Ground-state bootstrap of an anharmonic well in a magnetic field

A spinless particle of unit mass and charge moves in ℝ², with ħ = 1, in a uniform field B = 4 across the plane. H = ½(p − A)² + V, with A = ½B(−y, x) and
  V = (x² − 1)² − 0.25x + y² + x²y².
Bound the ground energy E₀ on both sides.

Bounds, including those on V and trial energies, are rounded outwards (lower ones down, upper ones up). Widths, growth factors and percentages come from the printed numbers, and keep two significant digits.

Expanded,
  H = 0.5p_x² + 0.5p_y² − 2xp_y + 2yp_x + x⁴ + x²y² + 3y² − 0.25x + 1.
Means are averaged over the symmetry y → −y with complex conjugation. The equations of motion are
  i[H, x] = p_x + 2y
  i[H, y] = p_y − 2x
  i[H, p_x] = 2p_y − 4x³ − 2xy² + 0.25
  i[H, p_y] = −2p_x − 2x²y − 6y
and stationarity gives
  O = y: ⟨p_y⟩ − 2⟨x⟩ = 0
  O = p_x: 2⟨p_y⟩ − 4⟨x³⟩ − 2⟨xy²⟩ + 0.25 = 0
  O = xy: ⟨xp_y⟩ + ⟨yp_x⟩ − 2⟨x²⟩ + 2⟨y²⟩ = 0
  O = xp_x: ⟨p_x²⟩ + 2⟨xp_y⟩ + 2⟨yp_x⟩ − 4⟨x⁴⟩ − 2⟨x²y²⟩ + 0.25⟨x⟩ = 0
  O = yp_y: ⟨p_y²⟩ − 2⟨xp_y⟩ − 2⟨yp_x⟩ − 2⟨x²y²⟩ − 6⟨y²⟩ = 0
No operator lowers the ground energy, so ⟨O†[H, O]⟩ ≥ 0:
  O = x − iy: −⟨xp_y⟩ + ⟨yp_x⟩ + 2⟨x²⟩ + 2⟨y²⟩ + 1 ≥ 0
  O = p_x + ip_y: −2⟨p_x²⟩ − 2⟨p_y²⟩ + 4⟨x³p_y⟩ − 2⟨x²yp_x⟩ + 2⟨xy²p_y⟩ − 6⟨yp_x⟩ − 0.25⟨p_y⟩ + 7⟨x²⟩ + ⟨y²⟩ + 3 ≥ 0
  O = p_x − ip_y: 2⟨p_x²⟩ + 2⟨p_y²⟩ − 4⟨x³p_y⟩ + 2⟨x²yp_x⟩ − 2⟨xy²p_y⟩ + 6⟨yp_x⟩ + 0.25⟨p_y⟩ + 7⟨x²⟩ + ⟨y²⟩ + 3 ≥ 0
  O = p_x − ix: −⟨p_x²⟩ + 2⟨xp_y⟩ − 2⟨yp_x⟩ − 4⟨x⁴⟩ − 2⟨x²y²⟩ + 6⟨x²⟩ + ⟨y²⟩ + 0.25⟨x⟩ + 0.5 ≥ 0
  O = p_y − iy: −⟨p_y²⟩ + 2⟨xp_y⟩ − 2⟨yp_x⟩ − 2⟨x²y²⟩ + ⟨x²⟩ − 6⟨y²⟩ + 3.5 ≥ 0
Products of x and p are Weyl-ordered.

The lowest Landau level and V ≥ −0.254, which a sum of squares proves, give E₀ ≥ 1.746. With mixed moments, H equals 2.1 + v†Gv, where the positive pivots of G's Gaussian elimination show that it is a sum of squares:
  v = (p_y, ip_x, ixy, x², iy, x, 1), G = [0.5, −0.463, −0.009, 0, −1.19, −1, 0; −0.463, 0.5, 0, 0.12, 1, 0.955, −0.122; −0.009, 0, 1, −0.016, 0, 0.015, 0.016; 0, 0.12, −0.016, 1, −0.173, 0, −1.01; −1.19, 1, 0, −0.173, 3, 2.34, 0.176; −1, 0.955, 0.015, 0, 2.34, 2.02, −0.0005; 0, −0.122, 0.016, −1.01, 0.176, −0.0005, 1.045], pivots ≈ 0.50, 0.071, 1.0, 0.80, 0.021, 0.0051, 0.025
So E₀ ≥ 2.1.

By themselves, squares O†O with O above weight 2 add nothing, since their leading terms can't cancel. They count in the rows that impose both ⟨O†O⟩ ≥ 0 and ⟨O†[H, O]⟩ ≥ 0. The weights are 1 for x and y and 2 for each momentum. The table has the least and greatest ⟨H⟩ that the constraints allow, for all O up to a weight, from exactly checked semidefinite duals. The width between them is relative to E₀ − min V ≈ 2.98.

constraints | free moments | lower | upper | width | seconds
squares only | 16 | 2.13 | none | — | 0.06
both, weight 2 | 13 | 2.13 | 3.05 | 0.31 | 0.09
both, weight 3 | 27 | 2.706 | 2.97 | 0.089 | 0.2
both, weight 4 | 43 | 2.721259 | 2.7244 | 0.0011 | 1
both, weight 5 | 70 | 2.72129120 | 2.7212960 | 1.6×10⁻⁶ | 6
both, weight 6 | 99 | 2.72129128 | 2.72129129 | 3.4×10⁻⁹ | 32

A trial state with 46 oscillator states a mode gives E₀ ≤ 2.72129129. With constraints left out at weight 4, each bound's distance from the opposite end of the best interval, [2.72129128, 2.72129129], grows by the factor in brackets:

restriction | lower | upper
momenta appear in no product | 2.61 (×3400) | 3.03 (×99)
no product of two momenta | 2.72063 (×20) | 2.85 (×41)
no O above weight 2 mixes variables | 2.7148 (×200) | 2.88 (×51)
⟨O†[H, O]⟩ ≥ 0 only to weight 3, stationarity kept | 2.7139 (×230) | 2.96 (×77)
⟨O†O⟩ only to weight 3 | 2.72031 (×30) | 2.83 (×35)

With ⟨H⟩ at most the trial state's energy, the constraints bound other means, beside uncertified values.

mean of | certified at weight 4 | an optimum with squares only
L = xp_y − yp_x | [0.8775, 0.8812] | 1.35
x² + y² | [0.8194, 0.8209] | 1.14
x | [0.6443, 0.6471] | 0.030
x² − y² | [0.46856, 0.46914] | 0.88
(x² + y²)² | [1.0964, 1.0991] | not fixed

The trial states (x + iy)ᵐ exp(−(x² + y²)/4v) have energies
  m = 0: 0.25/v + 1 + 3v + 4v² ≤ 2.989 at v = 0.23
  m = 1: 0.5/v − 1 + 6v + 12v² ≤ 3.171 at v = 0.21
At B = 0, weight 4 and a trial state put the ground energy in [1.70613, 1.70636], so the diamagnetic shift is in [1.014931, 1.015162]. Keeping the zero-field state adds B²⟨x² + y²⟩/8 ≈ 1.666, which is 64% above the shift's upper bound. In other fields, at weight 4:

B | E₀ | ⟨xp_y − yp_x⟩
2 | [2.0270, 2.0281] | [0.1943, 0.1972]
6 | [3.518, 3.546] | [1.799, 1.876]
8 | [4.37, 4.77] | [1.89, 2.88]